Beyond T2 with three-electron density matrices: mercaptoallene (H₂CCCHSH), (6e, 6o)

The model geometry is Cs, with these bond lengths in Å: C1–C2 1.31; C2–C3 1.31; C3–S 1.77; C1–H1, C1–H2 1.09; C3–H3 1.09; S–H4 1.35. Angles: C1–C2–C3 180°, S–C3–C2 127°, H3–C3–C2 121°, H4–S–C3 97°, H1–C1–C2 122°. Dihedrals: S–C3–C1–H1 −90°, H4–S–C3–C2 0°, H3–C3–C1–H1 90°. H is the Coulomb Hamiltonian of 6 electrons in the 6 natural orbitals of a ¹A′ CASSCF/cc-pVDZ solution, with 16 inner orbitals (13 a′, 3 a″) kept full. This finite model is defined by its integrals in double precision, and its lower bounds say nothing about the continuum.

Orbitals (Cs labels; main atomic weights):
1 (a′): σ(C2–C3); C3 2p 37%, C2 2p 28%, C2 2s 22%
2 (a″): π(C2–C3); C3 2p 50%, C2 2p 47%
3 (a′): π(C1–C2); C1 2p 52%, C2 2p 46%
4 (a′): π*(C1–C2); C2 2p 49%, C1 2p 48%
5 (a″): π*(C2–C3); C2 2p 48%, C3 2p 46%
6 (a′): σ*(C2–C3); C2 2s 34%, C3 2s 26%, C3 2p 23%

The determinant Φ with occupations |222000⟩ lies at −513.3981 hartree. E is H's lowest singlet eigenvalue, in millihartree (mEh) from there, and −E will be called the correlation energy. How much of the gap that the two-electron conditions leave do the four three-electron conditions close, and which of them matter?

Energy bounds are rounded outwards (lower ones down, upper ones up). The gaps and percentages that follow come from the printed numbers.

⟨H⟩ is linear in the one- and two-electron density matrices (the moments), so its minimum under conditions that every state obeys is a lower bound, here certified in interval arithmetic. The minimizing moments are called the optimum. With annihilators a, occupations n = a†a and their total N, ⟨B†B⟩ ≥ 0 for any linear combination B of monomials aa (D), a†a† (Q) or a†a (G). For aaa (T1) or a†aa (T2), the three-electron terms cancel in ⟨B†B + BB†⟩ ≥ 0. The moments are spin-invariant, and obey the sum rules ⟨X(N − 6)⟩ = ⟨XS_z⟩ = 0 for X = 1 or a†a.

Full CI (95 ¹A′ functions) gives a state Ψ with the leading weights |222000⟩ 0.921, |220200⟩ 0.036, |202020⟩ 0.026, |112011⟩ 0.0092, |022002⟩ 0.0027, |211110⟩ 0.0020. Ψ proves E ≤ −83.0053 and is numerically exact, so a lower bound's gap to that is its own slack. With two-electron moments alone:
conditions | E ≥ | gap | gap over −E | seconds
DQG | −88.70 | 5.6947 | 6.9% | 0.08
DQG+T1 | −84.098 | 1.0927 | 1.3% | 0.1
DQG+T1+T2 | −83.1419 | 0.1366 | 0.16% | 0.6

T1 and T2 each ask only that a sum of two squares be positive. With three-electron moments as further unknowns, each square can be held positive alone: ⟨B†B⟩ ≥ 0 for B of type aaa (D3) and a†a†a† (Q3), which add up to T1, and a†aa (E3) and a†a†a (F3), which add up to T2. The sum rules, now also with X = a†a†aa, tie the 20 electron triples to the 15 pairs. The unknowns grow from 204 to 1,579, and the new conditions are matrices of these sizes, by spatial symmetry.
operators | a′ | a″
D3, Q3, spin 1/2 | 36 | 34
D3, Q3, spin 3/2 | 8 | 12
E3, F3, spin 1/2 | 112 | 104
E3, F3, spin 3/2 | 44 | 46

Each line below adds some of them to DQG+T1+T2. An eigenvalue is the least value of a condition's mean square over B with coefficients of norm 1, and the last column has those below −10⁻⁵ of the conditions left out, at the optimum found. That optimum is uncertified. Its three-electron moments do not enter ⟨H⟩ and need not be unique, so one violated inequality can sometimes be mended at no cost, even where the whole condition cannot.
added | E ≥ | gap over −E | share of the DQG+T1+T2 gap closed | seconds | eigenvalues
D3 and Q3 | −83.1408 | 0.16% | 0.8% | 4.0 | E3 −0.0013, F3 −0.0015
E3 | −83.0176 | 0.015% | 91% | 4.6 | Q3 −0.00030, F3 −0.00040
F3 | −83.0187 | 0.016% | 90% | 5.1 | D3 −0.00036, E3 −0.00044
E3 and F3 | −83.0075 | 0.0027% | 98% | 5.8 | –
all four | −83.0074 | 0.0025% | 98% | 6.6 | –

With D3 and Q3, the optimum violates F3, for example on orbitals 2 [π(C2–C3)], 3 [π(C1–C2)] and 4 [π*(C1–C2)]. Take B₁ = a†₂↑a†₄↓a₃↓ and B₂ = a†₂↑a†₃↑a₄↑.
rounded mean of | Ψ | optimum
B₁†B₁ = (1−n₂↑)n₃↓(1−n₄↓) = n₃↓ − n₂↑n₃↓ − n₃↓n₄↓ + n₂↑n₃↓n₄↓ | 0.03086 | 0.03104
B₂†B₂ = (1−n₂↑)(1−n₃↑)n₄↑ | 0.00127 | 0.00103
B₁†B₂ = (1−n₂↑)a†₃↑a†₃↓a₄↓a₄↑ | −0.00618 | −0.00601
In the last column the cross term's size exceeds the Cauchy–Schwarz limit √(0.03104×0.00103) = 0.00565. For B = B₁ + 5B₂, ⟨B†B⟩ = 0.03104 + 25×0.00103 − 10×0.00601 = −0.00331, against 0.00081 in Ψ. T2 lets this pass, because the optimum's ⟨BB†⟩ is about 21, which makes up for it. Imposing this 2×2 block alone gains next to nothing.

With E3, the optimum violates F3, for example on orbitals 1 [σ(C2–C3)], 2 [π(C2–C3)], 3 [π(C1–C2)], 4 [π*(C1–C2)] and 5 [π*(C2–C3)]. Take B₁ = a†₄↑a†₄↓a₂↓, B₂ = a†₃↑a†₃↓a₂↓ and B₃ = a†₁↑a†₁↓a₅↓.
rounded mean of | Ψ | optimum
B₁†B₁ = n₂↓(1−n₄↑)(1−n₄↓) = n₂↓ − n₂↓n₄↑ − n₂↓n₄↓ + n₂↓n₄↑n₄↓ | 0.92853 | 0.92849
B₂†B₂ = n₂↓(1−n₃↑)(1−n₃↓) | 0.03586 | 0.03585
B₃†B₃ = (1−n₁↑)(1−n₁↓)n₅↓ | 0.00045 | 0.00048
B₁†B₂ = n₂↓a†₃↑a†₃↓a₄↓a₄↑ | −0.18236 | −0.18240
B₁†B₃ = a†₂↓a₄↓a₄↑a†₁↑a†₁↓a₅↓ = a†₁↑a†₁↓a†₂↓a₅↓a₄↓a₄↑ | 0.00143 | 0.00151
B₂†B₃ = a†₂↓a₃↓a₃↑a†₁↑a†₁↓a₅↓ = a†₁↑a†₁↓a†₂↓a₅↓a₃↓a₃↑ | −0.00028 | −0.00006
For B = B₁ + 5B₂ − 2B₃, the last column gives ⟨B†B⟩ = 0.92849 + 25×0.03585 + 4×0.00048 − 10×0.18240 − 4×0.00151 + 20×0.00006 = −0.00218, against 0.00311 in Ψ. T2 lets this pass, because the optimum's ⟨BB†⟩ is about 4.5, which makes up for it. Imposing this 3×3 block alone gains next to nothing.

With F3, the optimum violates E3, for example on orbitals 2 [π(C2–C3)], 3 [π(C1–C2)], 4 [π*(C1–C2)] and 6 [σ*(C2–C3)]. Take B₁ = a†₂↓a₃↓a₃↑, B₂ = a†₂↓a₄↓a₄↑ and B₃ = a†₂↓a₆↓a₆↑.
rounded mean of | Ψ | optimum
B₁†B₁ = (1−n₂↓)n₃↑n₃↓ = n₃↑n₃↓ − n₂↓n₃↑n₃↓ | 0.03087 | 0.03088
B₂†B₂ = (1−n₂↓)n₄↑n₄↓ | 0.00127 | 0.00127
B₃†B₃ = (1−n₂↓)n₆↑n₆↓ | 0.00066 | 0.00069
B₁†B₂ = (1−n₂↓)a†₃↑a†₃↓a₄↓a₄↑ | −0.00618 | −0.00616
B₁†B₃ = (1−n₂↓)a†₃↑a†₃↓a₆↓a₆↑ | −0.00015 | −0.00014
B₂†B₃ = (1−n₂↓)a†₄↑a†₄↓a₆↓a₆↑ | 0.00016 | 0.00034
For B = B₁ + 5B₂ − 2B₃, the last column gives ⟨B†B⟩ = 0.03088 + 25×0.00127 + 4×0.00069 − 10×0.00616 + 4×0.00014 − 20×0.00034 = −0.00245, against 0.00086 in Ψ. T2 lets this pass, because the optimum's ⟨BB†⟩ is about 25, which makes up for it. Imposing this 3×3 block alone gains next to nothing.

The optima can be compared with Ψ. In this selection, n with no arrow counts both spins, and S is an orbital's spin.
rounded mean of | Ψ | all four | DQG+T1+T2 | DQG
n₁ | 1.982 | 1.982 | 1.982 | 1.979
n₂ | 1.934 | 1.934 | 1.934 | 1.928
n₃ | 1.922 | 1.922 | 1.922 | 1.916
n₄ | 0.078 | 0.078 | 0.078 | 0.084
n₅ | 0.066 | 0.066 | 0.066 | 0.073
n₆ | 0.018 | 0.018 | 0.018 | 0.021
a†₄↑a†₄↓a₃↓a₃↑ | −0.189 | −0.189 | −0.189 | −0.194
a†₅↑a†₅↓a₂↓a₂↑ | −0.161 | −0.161 | −0.161 | −0.162
a†₆↑a†₆↓a₁↓a₁↑ | −0.055 | −0.055 | −0.055 | −0.060
S₁·S₆ | −0.005 | −0.005 | −0.005 | −0.005
S₂·S₅ | −0.005 | −0.005 | −0.005 | −0.004

So −83.0074 ≤ E ≤ −83.0053. The three-electron conditions divide the gap by about 0.1366/0.0021 = 65, for 11 times the run time.